Ising chain, with J₁, J₂, J₃, J₄, K, L and h

An infinite chain has spins σ = ±1. The energy is the sum over i of w = J₁σᵢ₋₁σᵢ + J₂σᵢ₋₂σᵢ + J₃σᵢ₋₃σᵢ + J₄σᵢ₋₄σᵢ + Kσᵢ₋₃σᵢ₋₂σᵢ₋₁σᵢ + Lσᵢ₋₄σᵢ₋₃σᵢ₋₁σᵢ − hσᵢ. Bound the least energy per site, E₀, over all sequences, for (J₁, J₂, J₃, J₄, K, L, h) = (3, 4, 3, 3, −2, −2, 5), (9, 6, 1, 3, 2, 4, 19) and (4, 3, 1, −1, 1, −1, 11).

A sequence is a walk v → v′ on 16 states, the last four symbols, and w(x) is the cost of appending x. For any function u, u(v′) − u(v) telescopes, so E₀ ≥ min [w + u(v′) − u(v)] over all steps. Any cycle's mean cost is an upper bound, and the best u reaches the minimum mean cycle.

For (3, 4, 3, 3, −2, −2, 5), no step is cheaper than appending + to −+−−, so E₀ ≥ −3 − 4 + 3 − 3 − 2 − 2 − 5 = −16.

v | w(+) | w(−)
++++ | 4 | −4
+++− | 6 | −6
++−+ | 0 | 0
++−− | −6 | 6
+−++ | 6 | −6
+−+− | −8 | 8
+−−+ | −6 | 6
+−−− | −12 | 12
−+++ | 2 | −2
−++− | −4 | 4
−+−+ | −2 | 2
−+−− | −16 | 16
−−++ | −4 | 4
−−+− | −10 | 10
−−−+ | −16 | 16
−−−− | −14 | 14

Write the state as abde. A linear program finds the best polynomial u of each degree.
Karp's algorithm finds the cycle (+++−−−), which gives E₀ ≤ −17/3. Gaps are relative to the full range of the energy per site, from the minimum to the maximum mean cycle, 59/3.
Degree 1, 4 coefficients: u = (5d + 5e)/2 gives E₀ ≥ −11, a gap of 27%.
Degree 2, 10 coefficients: u = (2a + 4b + 5d + 7e − 4ab − 5ad − ae − 8bd − 2be − 8de)/2 gives E₀ ≥ −6, a gap of 1.7%.
Degree 3, 14 coefficients: u = (15a + 30b + 45d + 45e − 28ab − 32ad − 60bd − 8be − 60de + 15ade)/12 gives E₀ ≥ −17/3. Then no excess Δ = w + u(v′) − u(v) + 17/3 is negative:

v | u | Δ(+) | Δ(−)
++++ | −19/6 | 29/3 | 3
+++− | −11/6 | 77/3 | 0
++−+ | 73/6 | 4/3 | 0
++−− | −3/2 | 13/3 | 0
+−++ | 47/6 | 17/3 | 0
+−+− | 13/2 | 8/3 | 0
+−−+ | 19/6 | 0 | 47/3
+−−− | −79/6 | 0 | 8/3
−+++ | 11/6 | 8/3 | 0
−++− | 49/6 | 17/3 | 0
−+−+ | 23/2 | 0 | 8/3
−+−− | −43/6 | 0 | 47/3
−−++ | 7/2 | 0 | 43/3
−−+− | 43/6 | 0 | 4/3
−−−+ | −41/6 | 0 | 107/3
−−−− | −169/6 | 13 | 59/3

Δ vanishes along +−−− → −−−+ → −−++ → −+++ → +++− → ++−− → +−−−, which repeats (+++−−−), so E₀ = (J₁ − J₂ − 3J₃ − J₄ − K + 3L)/3 = −17/3. No other cycle ties. A cheapest fault, …(+++−−−) +++−−+++−−− (+++−−−)…, pays 13/3 on ++−− → +−−+. Now vary h ≥ 0 alone. As E₀ is concave, certificates at the crossings and limits (not shown) prove the whole table.

a ground state | E₀ | range
(+++−−−) | −17/3 | 0 ≤ h ≤ 28/3
(+++−−) | (−19 − h)/5 | 28/3 ≤ h ≤ 11
(++++−−) | (−7 − h)/3 | 11 ≤ h ≤ 17
(+) | 9 − h | h ≥ 17

For (9, 6, 1, 3, 2, 4, 19), no step is cheaper than appending + to −−−−, so E₀ ≥ −9 − 6 − 1 − 3 − 2 − 4 − 19 = −44.

v | w(+) | w(−)
++++ | 6 | −6
+++− | −24 | 24
++−+ | −10 | 10
++−− | −32 | 32
+−++ | −8 | 8
+−+− | −14 | 14
+−−+ | −16 | 16
+−−− | −30 | 30
−+++ | −8 | 8
−++− | −22 | 22
−+−+ | −24 | 24
−+−− | −30 | 30
−−++ | −6 | 6
−−+− | −28 | 28
−−−+ | −14 | 14
−−−− | −44 | 44

Karp's algorithm finds the cycle (++++−), which gives E₀ ≤ −56/5. Gaps are relative to the full range, 276/5.
Degree 1, 4 coefficients: u = 19e/2 gives E₀ ≥ −25, a gap of 25%.
Degree 2, 10 coefficients: u = (53a + 42b + 84d + 137e − 8ab − 41ad − 21ae − 29bd − 39be − 50de)/10 gives E₀ ≥ −57/5, a gap of 0.36%.
Degree 3, 14 coefficients: u = (46a + 47b + 80d + 128e − 16ab − 43ad − 16ae − 26bd − 50be − 49de + 13abe)/10 gives E₀ ≥ −56/5. Then no excess Δ = w + u(v′) − u(v) + 56/5 is negative:

v | u | Δ(+) | Δ(−)
++++ | 57/5 | 86/5 | 0
+++− | 31/5 | 0 | 116/5
++−+ | 19 | 0 | 0
++−− | −29/5 | 0 | 122/5
+−++ | 89/5 | 0 | 48/5
+−+− | −11/5 | 22/5 | 32/5
+−−+ | 15 | 0 | 2/5
+−−− | −123/5 | 28/5 | 72/5
−+++ | 73/5 | 0 | 54/5
−++− | 41/5 | 0 | 96/5
−+−+ | 5 | 0 | 28
−+−− | −21 | 86/5 | 188/5
−−++ | 99/5 | 0 | 28/5
−−+− | −59/5 | 0 | 30
−−−+ | −1/5 | 86/5 | 68/5
−−−− | −257/5 | 92/5 | 276/5

Δ vanishes along +++− → ++−+ → +−++ → −+++ → ++++ → +++−, which repeats (++++−), so E₀ = (J₁ + J₂ + J₃ + J₄ − 3K − 3L − 3h)/5 = −56/5. No other cycle ties. A cheapest fault, …(++++−) +−++++− (++++−)…, pays 22/5 on +−+− → −+−+. Now vary h ≥ 0 alone.

a ground state | E₀ | range
(++−+−−+−) | −7 | 0 ≤ h ≤ 10
(++++−+−−+−) | (−25 − h)/5 | 10 ≤ h ≤ 45/4
(++++−+−) | (−17 − 3h)/7 | 45/4 ≤ h ≤ 46/3
(++++−) | (1 − 3h)/5 | 46/3 ≤ h ≤ 62
(+) | 25 − h | h ≥ 62

For (4, 3, 1, −1, 1, −1, 11), no step is cheaper than appending + to +−−−, so E₀ ≥ −4 − 3 − 1 − 1 − 1 − 1 − 11 = −22.

v | w(+) | w(−)
++++ | −4 | 4
+++− | −12 | 12
++−+ | −12 | 12
++−− | −16 | 16
+−++ | −6 | 6
+−+− | −14 | 14
+−−+ | −10 | 10
+−−− | −22 | 22
−+++ | 0 | 0
−++− | −12 | 12
−+−+ | −8 | 8
−+−− | −16 | 16
−−++ | −6 | 6
−−+− | −10 | 10
−−−+ | −10 | 10
−−−− | −18 | 18

Karp's algorithm finds the cycle (+++−), which gives E₀ ≤ −15/2. Gaps are relative to the full range, 51/2.
Degree 1, 4 coefficients: u = (11e − 5b)/2 gives E₀ ≥ −11, a gap of 14%.
Degree 2, 10 coefficients: u = (b + 19d + 44e + 7ab + 7ad)/8 gives E₀ ≥ −15/2. Then no excess Δ = w + u(v′) − u(v) + 15/2 is negative:

v | u | Δ(+) | Δ(−)
++++ | 39/4 | 7/2 | 1/2
+++− | −5/4 | 0 | 13
++−+ | 13/4 | 0 | 13
++−− | −31/4 | 1/2 | 43/2
+−++ | 31/4 | 0 | 1
+−+− | −13/4 | 0 | 17
+−−+ | 5/4 | 4 | 13
+−−− | −39/4 | 0 | 33
−+++ | 25/4 | 11 | 0
−++− | −19/4 | 7/2 | 33/2
−+−+ | 13/4 | 4 | 9
−+−− | −31/4 | 1/2 | 43/2
−−++ | 31/4 | 0 | 1
−−+− | −13/4 | 4 | 13
−−−+ | 19/4 | 1/2 | 19/2
−−−− | −25/4 | 1/2 | 51/2

Δ vanishes along +++− → ++−+ → +−++ → −+++ → +++−, which repeats (+++−), so E₀ = (2J₄ − 2K − h)/2 = −15/2. No other cycle ties. A cheapest fault, …(+++−) ++−+++− (+++−)…, pays 1 on +−++ → −++− and 7/2 on −++− → ++−+, or 9/2 in all. Now vary J₂ alone.

a ground state | E₀ | range
(+) | J₂ − 7 | J₂ ≤ −1/2
(+++−) | −15/2 | −1/2 ≤ J₂ ≤ 15/2
(++−) | (−15 − J₂)/3 | 15/2 ≤ J₂ ≤ 9
(++−−) | 1 − J₂ | J₂ ≥ 9